Barta's bound for the XXZ model on a 14-site fragment of the face-centred cubic lattice

For 14 spins 1/2, H = Σ (−SᵢˣSⱼˣ − SᵢʸSⱼʸ + 0.5 SᵢᶻSⱼᶻ) over 23 bonds: 1–2, 1–3, 2–3, 3–4, 4–6, 4–7, 4–8, 4–9, 4–11, 5–7, 5–9, 6–8, 6–10, 6–11, 7–9, 7–11, 8–10, 8–11, 9–11, 11–12, 12–13, 12–14, 13–14. Bound the lowest energy E with total Sᶻ = 0, and the step from E to the lowest energy with Sᶻ = 1.

Bounds are rounded outwards (lower ones down, upper ones up) unless marked “about”, and the stars' minima are rounded down. Errors and the step's range come from the printed bounds.

Every exchange element is −1/2, though the graph has odd loops, so E ≥ min Hψ/ψ for any ψ > 0 on the 3432 configurations with 7 spins down. If a counts antiparallel bonds, ψ = 1 has Hψ/ψ = 2.875 − 0.75a. As a is at most 18 and averages 23×2×7×7/(14×13) = 161/13, −10.625 ≤ E ≤ −6.413.

Take ψ = tᵃ with t = 1.15. Exchanging an antiparallel bond's spins adds −½t^(the change in a) to the diagonal energy. The worst configuration at each a:
a | configurations | down spins of the worst | Hψ/ψ
18 | 8 | {1,3,6,7,8,9,12} | −1.625 − ½(1 + 3t⁻¹ + 4t⁻² + t⁻³ + 8t⁻⁴ + t⁻⁵) ≥ −7.806
17 | 20 | {1,3,6,7,8,9,13} | −1.375 − ½(t + 2 + t⁻¹ + 8t⁻² + t⁻³ + 4t⁻⁴) ≥ −7.882
16 | 76 | {1,3,4,5,10,11,12} | −1.125 − ½(3t + 1 + 12t⁻²) ≥ −7.887
15 | 380 | {1,3,5,6,8,11,13} | −0.875 − ½(10 + 4t⁻¹ + t⁻²) ≥ −7.993
14 | 692 | {1,3,5,6,8,11,12} | −0.625 − ½(2t² + 2t + 8 + 2t⁻¹) ≥ −7.968
13 | 696 | {1,2,5,6,8,11,12} | −0.375 − ½(5t² + 4t + 4) ≥ −7.982
12 | 436 | {1,4,6,7,8,11,13} | −0.125 − ½(2t³ + 5t² + 3 + 2t⁻¹) ≥ −7.322
11 | 468 | {1,3,5,6,8,10,13} | 0.125 − ½(2t⁴ + 4t² + 2t + 2 + t⁻¹) ≥ −6.854
10 | 304 | {1,3,4,6,8,11,12} | 0.375 − ½(4t⁴ + 2t² + 3t + 1) ≥ −6.671
9 | 232 | {1,2,5,7,9,11,12} | 0.625 − ½(4t⁴ + t² + 4t) ≥ −5.835
8 | 52 | {1,4,6,7,8,9,11} | 0.875 − ½(t⁷ + t⁵ + 4t² + 1 + t⁻¹) ≥ −5.041
7 | 48 | {1,2,3,5,6,8,10} | 1.125 − ½(2t⁴ + t³ + 4t²) ≥ −4.030
6 | 12 | {4…8,10,11} | 1.375 − ½(2t⁵ + 3 + t⁻²) ≥ −2.515
5 | 4 | {1…5,7,9} | 1.625 − ½(4t⁴ + t²) ≥ −2.535
4 | 4 | {4…9,11} | 1.875 − ½(2t⁷ + 2t²) ≥ −2.108
So E ≥ −7.993. Raising t worsens the row a = 13, and lowering it a = 15. Numerically, those values of a hold 19% and 29% of the true state's weight.

For comparison, a star of d bonds with Sᶻ = m has its lowest level at −Δ/4 − ½√((d+1)²/4 + (Δ² − 1)m²) if |m| ≤ (d − 1)/2, where Δ = 0.5 is the zz coupling. Its polarized states, at Δd/4, lie higher. H is half the sum of the stars of 2, 3, 4 and 6 bonds around every site, with the minima −0.125 − ½√(1.5² − 0.75×0.5²), −0.125 − 4/4, −0.125 − ½√(2.5² − 0.75×0.5²) and −0.125 − ½√(3.5² − 0.75×0.5²), so E ≥ ½(−6×0.844 − 2×1.125 − 4×1.357 − 2×1.862) = −8.233.

The eigenvector certifies −7.43091 ≤ E ≤ −7.43090. Barta's and Rayleigh's bounds, each optimized, with parameters counted after symmetry and errors relative to that upper end:
  tᵃ (1 parameter): −7.990 (7.5%) and −7.196 (3.2%)
  a factor per bond (7 parameters): −7.738 (4.1%) and −7.401 (0.40%)
  + pairs at distance 2 (12 parameters): −7.562 (1.8%) and −7.420 (0.15%)
  + all pairs (16 parameters): −7.549 (1.6%) and −7.4272 (0.050%)
Rayleigh's best t is about 1.290, and at its unrounded value Barta's bound is about −9.3.

With 6 spins down, such functions give [−7.494, −7.343]. So by them alone the step lies between −7.494 + 7.4272 = −0.0668 and −7.343 + 7.549 = 0.206, which doesn't even show its sign. That sector's eigenvector certifies [−7.34710, −7.34709], and the two eigenvectors narrow the difference to [0.0838, 0.08382].